Building the Kantorovich potential of three dipoles on 11 sites of a square lattice

A finite lattice model has three dipoles, at most one per site. The sites are A (3,0), B (0,1), C (2,1), D (3,1), E (0,2), F (1,2), G (2,2), H (3,2), J (3,3), K (4,3), L (4,4):

        A
  B   C D
  E F G H
        J K
          L

The dipolar pair energy 400/r³ is rounded to w = 400, 141, 50, 36, 18, 15, 13, 9, 6, 4, 3 at squared distances r² = 1, 2, 4, 5, 8, 9, 10, 13, 17, 20, 25. The mean occupations are ρ = A 0.3, B 0.4, C 0.2, D 0.2, E 0.2, F 0.1, G 0.3, H 0.2, J 0.3, K 0.3, L 0.5. A plan is a mixture of configurations (lists of occupied sites) with these means, and V is the least mean repulsion of any plan. No quantum state with these occupations has less.

The pair energies are
   B   C   D   E   F   G   H   J   K   L
A 13 141 400   9  18  36  50  15  13   6
B     50  15 400 141  36  13   9   4   3
C        400  36 141 400 141  36  18   9
D             13  36 141 400  50  36  13
E                400  50  15  13   6   4
F                    400  50  36  13   9
G                        400 141  36  18
H                            400 141  36
J                                400 141
K                                    400

Given any potential u on the sites, call a configuration's repulsion minus its sum of u its net energy. If c is the lowest of the 165 net energies, averaging gives V ≥ c + Σ u_i ρ_i. Start from the Hartree potential Σ_{j≠i} w_ij ρ_j, rounded: u = A 149, B 130, C 333, D 367, E 238, F 326, G 326, H 437, J 344, K 378, L 184. The lowest is DFK, with c = 85 − 367 − 326 − 378 = −986, so V ≥ −986 + 810.7 = −175.3.

If every lowest configuration has at most k dipoles in a set S, but ρ(S) > k, raising u on S by δ gains δ(ρ(S) − k), until a fuller configuration ties. Each step scans many sets for an S with a large gain. It lists the configurations that are lowest, then one that ties with them soonest and its present net energy.
1. S = ABCGL has ρ = 1.7 but gets none from DFK. CEK has 1 there, at 60 − 333 − 238 − 378 = −889, so δ = 97. Now u = (246, 227, 430, 367, 238, 326, 423, 437, 344, 378, 281), c = −986, V ≥ −10.4.
2. S = ABDJL has ρ = 1.7 but gets at most 1 from CEK, DFK. BDJ has 3 there, at 74 − 227 − 367 − 344 = −864, so δ = 122/2 = 61. Now u = (307, 288, 430, 428, 238, 326, 423, 437, 405, 378, 342), c = −1047, V ≥ 32.3.
3. S = AEHJKL has ρ = 1.8 but gets 1 from BDJ, DFK. AGK has 2 there, at 85 − 307 − 423 − 378 = −1023, so δ = 24. Now u = (331, 288, 430, 428, 262, 326, 423, 461, 429, 402, 366), c = −1071, V ≥ 51.5.
4. S = EJKL has ρ = 1.3 but gets 1 from AGK, BDJ, CHL, DFK. DEJ has 2 there, at 76 − 428 − 262 − 429 = −1043, so δ = 28. Now u = (331, 288, 430, 428, 290, 326, 423, 461, 457, 430, 394), c = −1099, V ≥ 59.9.
5. S = ABEFJKL has ρ = 2.1 but gets at most 2 from AGK, BDJ, CHL, DEJ, DFK. AFJ has 3 there, at 69 − 331 − 326 − 457 = −1045, so δ = 54. Now u = (385, 342, 430, 428, 344, 380, 423, 461, 511, 484, 448), c = −1207, V ≥ 65.3.
6. S = BEFGL has ρ = 1.5 but gets 1 from AFJ, AGK, BDJ, DEJ, DFK. BHL has 2 there, at 52 − 342 − 461 − 448 = −1199, so δ = 8. Now u = (385, 350, 430, 428, 352, 388, 431, 461, 511, 484, 456), c = −1215, V ≥ 69.3.
7. S = BEFGJKL has ρ = 2.1 but gets 2 from AFJ, AGK, BDJ, BHL, DEJ, DFK. BGK has 3 there, at 76 − 350 − 431 − 484 = −1189, so δ = 26. Now u = (385, 376, 430, 428, 378, 414, 457, 461, 537, 510, 482), c = −1267, V ≥ 71.9.
8. S = C has ρ = 0.2 but gets none from AFJ, AGK, BDJ, BGK, BHL, DEJ, DFK. CJL has 1 there, at 186 − 430 − 537 − 482 = −1263, so δ = 4. Now u = (385, 376, 434, 428, 378, 414, 457, 461, 537, 510, 482), c = −1267, V ≥ 72.7.
9. S = ABCDEKL has ρ = 2.1 but gets at most 2 from AFJ, AGK, BDJ, BGK, BHL, CJL, DEJ, DFK. CEK has 3 there, at 60 − 434 − 378 − 510 = −1262, so δ = 5. Now u = (390, 381, 439, 433, 383, 414, 457, 461, 537, 515, 487), c = −1277, V ≥ 73.2.
10. S = ABCDEGL has ρ = 2.1 but gets at most 2 from AGK, BDJ, BGK, BHL, CEK, CJL, DEJ, DFK. AGL has 3 there, at 60 − 390 − 457 − 487 = −1274, so δ = 3. Now u = (393, 384, 442, 436, 386, 414, 460, 461, 537, 515, 490), c = −1283, V ≥ 73.5.
11. S = ABEFJKL has ρ = 2.1 but gets 2 from AGK, AGL, BDJ, BGK, BHL, CEK, CJL, DEJ. AEJ has 3 there, at 37 − 393 − 386 − 537 = −1279, so δ = 4. Now u = (397, 388, 442, 436, 390, 418, 460, 461, 541, 519, 494), c = −1291, V ≥ 73.9.
12. S = F has ρ = 0.1 but gets none from AEJ, AGK, AGL, BDJ, BGK, BHL, CEK, CJL, DEJ. AFK has 1 there, at 44 − 397 − 418 − 519 = −1290, so δ = 1. Now u = (397, 388, 442, 436, 390, 419, 460, 461, 541, 519, 494), c = −1291, V ≥ 74.

The lowest configurations can now be mixed into ρ, and such a plan attains the bound:
probability | configuration | repulsion | sum of u
0.2 | AGL | 36 + 6 + 18 = 60 | 1351
0.2 | BHL | 13 + 3 + 36 = 52 | 1343
0.1 | AFK | 18 + 13 + 13 = 44 | 1335
0.1 | BDJ | 15 + 9 + 50 = 74 | 1365
0.1 | BGK | 36 + 4 + 36 = 76 | 1367
0.1 | CEK | 36 + 18 + 6 = 60 | 1351
0.1 | CJL | 36 + 9 + 141 = 186 | 1477
0.1 | DEJ | 13 + 50 + 13 = 76 | 1367
Hence V = 0.2·60 + 0.2·52 + 0.1·44 + 0.1·74 + 0.1·76 + 0.1·60 + 0.1·186 + 0.1·76 = 74, which is 331.22 below the mean field, Σ_{i<j} w_ij ρ_i ρ_j = 405.22. Relative to that 331.22, the gap was 75% initially, 6.8% after step 3, 1.4% after step 6, 0.24% after step 9 and 0.030% after step 11.

Other starting points would have given:
trial potential | u, rounded | lowest | V ≥ | gap
zero | 0, 0, 0, 0, 0, 0, 0, 0, 0, 0, 0 | AEL | 19 | 17%
the Fermi–Amaldi potential, 2/3 of Σ_{j≠i} w_ij ρ_j | 99, 87, 222, 245, 159, 218, 217, 291, 230, 252, 123 | DFK | −89.1 | 49%
the potential of ρ less the one unit of charge nearest the site (its own first) | 27, 22, 90, 73, 23, 70, 97, 117, 116, 98, 36 | DFK | 39.8 | 10%